Sum-rule bounds on the polarizability of sulfur trioxide

Sulfur trioxide, SO₃, is trigonal planar, in the yz plane with one bond along z. It has S–O = 1.45 Å. Ĥ is the Coulomb Hamiltonian of 10 electrons (30 more are frozen) in 10 orbitals: 5e′⁴ 1e″⁴ 1a₂′² of Hartree–Fock (RHF) in aug-cc-pVDZ, and the 5 virtual combinations spanning their coupled response to an electric field along x. Its rounded integrals define a finite-basis problem, not the continuum one. Energies are in Eh, with totals counted from E(RHF) = −622.023 Eh. The Fock levels are 5e′ −0.612 (100% on O), 1e″ −0.565 (100% on O), 1a₂′ −0.541 (100% on O), v₁ 0.425, v₂ 0.615 and v₃ 1.055. Percentages are uncertified weights of orbitals on sets of like atoms and, below, of vectors in excitations i → a of the RHF determinant (only the largest are listed).

ψ is the lowest of 4936 ¹A₁ states (in C₂v). An excited state n, at ω above it, has strength s = |⟨n|X|ψ⟩|², where X sums the electrons' coordinates. Bound α_xx = 2Σs/ω in atomic units, from the sums m_k = Σsωᵏ, which are expectation values in ψ, and a sharp floor under ω. Bounds are rounded outwards. Widths are taken from the printed bounds; other table entries, intermediate steps and diagnostics use unrounded values.

X takes ψ into 4836 excited ¹B₁ states, as 58% 1e″ → v₁, 27% 5e′ → v₂ and 15% 1a₂′ → v₃. The lowest (98% 1e″ → v₁) has ω ≥ Δ = 0.725. Both ψ and Δ come from an untimed diagonalization, and are then verified. The sums are m₀ = 4.55045, m₁ = 4.15061, m₂ = 3.97782 and m₃ = 4.01317. Putting every ω at Δ gives Unsöld's α_xx ≤ 2m₀/Δ = 9.1009/0.725 ≈ 12.6. The mean is a₁ = m₁/m₀ = 0.91213, so by convexity α_xx ≥ 9.1009/0.91213 ≈ 9.97. With the variance b₁² = m₂/m₀ − a₁² ≈ 0.04217, the worst case is a 2×2 matrix with elements a₁, b₁ and a* that has one level at Δ. That needs a* = 0.725 + 0.04217/(0.91213 − 0.725) ≈ 0.9504, so α_xx ≤ 9.1009/(0.91213 − 0.04217/0.9504) ≈ 10.49. From m₃ the true element is a₂ ≈ 1.093, and 9.1009/(0.91213 − 0.04217/1.093) ≈ 10.418 is a lower bound again. In general the sums through m_2k fix k Lanczos steps, and α_xx = 2m₀/(a₁ − b₁²/(a₂ − b₂²/…)). As the derivatives of 1/ω alternate in sign, this is too low when cut off after a_k (Gauss), and too high when closed by the a* that puts a pole at Δ (Radau):
k | a_k | b_k | a* | α_xx ≥ | ≤ | width/middle
1 | 0.9121 | 0.2054 | 0.9504 | 9.97 | 10.49 | 5.1%
2 | 1.093 | 0.2511 | 1.166 | 10.418 | 10.443 | 0.24%
3 | 1.490 | 0.7242 | 2.346 | 10.4367 | 10.4403 | 0.034%
4 | 2.565 | 0.6594 | 2.704 | 10.4398 | 10.4402 | 0.0038%

The 4 steps take 62 ms. At k = 2, Gauss puts the rounded strengths 3.194 at 0.778 and 1.357 at 1.227, and Radau 2.167 at 0.725, 2.036 at 1.024 and 0.347 at 1.422. The uncertified spectrum's main lines are 2.11 at 0.725 (98% 1e″ → v₁), 1.87 at 0.992 (97% 5e′ → v₂) and 0.570 at 1.337 (98% 1a₂′ → v₃). Radau's pole at Δ gives 57% of its bound, and the real level 56% of α_xx. The upper side has 8.8% of the unrounded slack. The oscillator strengths sum to 2m₁ = 8.30, against 10 active electrons.

For comparison, coupled Hartree–Fock with all electrons and all of aug-cc-pVDZ gives α_xx = 18.6 (uncertified). At a frequency ν < 0.725, 2/ω becomes 1/(ω − ν) + 1/(ω + ν). At k = 4, the ν² coefficient of α_xx lies in [15.3637, 15.3712], and α_xx(ν) in:
ν | k = 1 | k = 2 | k = 4
0.22 | [10.59, 11.33] | [11.204, 11.253] | [11.2478, 11.2487]
0.43 | [12.8, 14.9] | [14.33, 14.59] | [14.5583, 14.5663]
0.65 | [20.2, 40.4] | [30.2, 37.8] | [36.65, 37.37]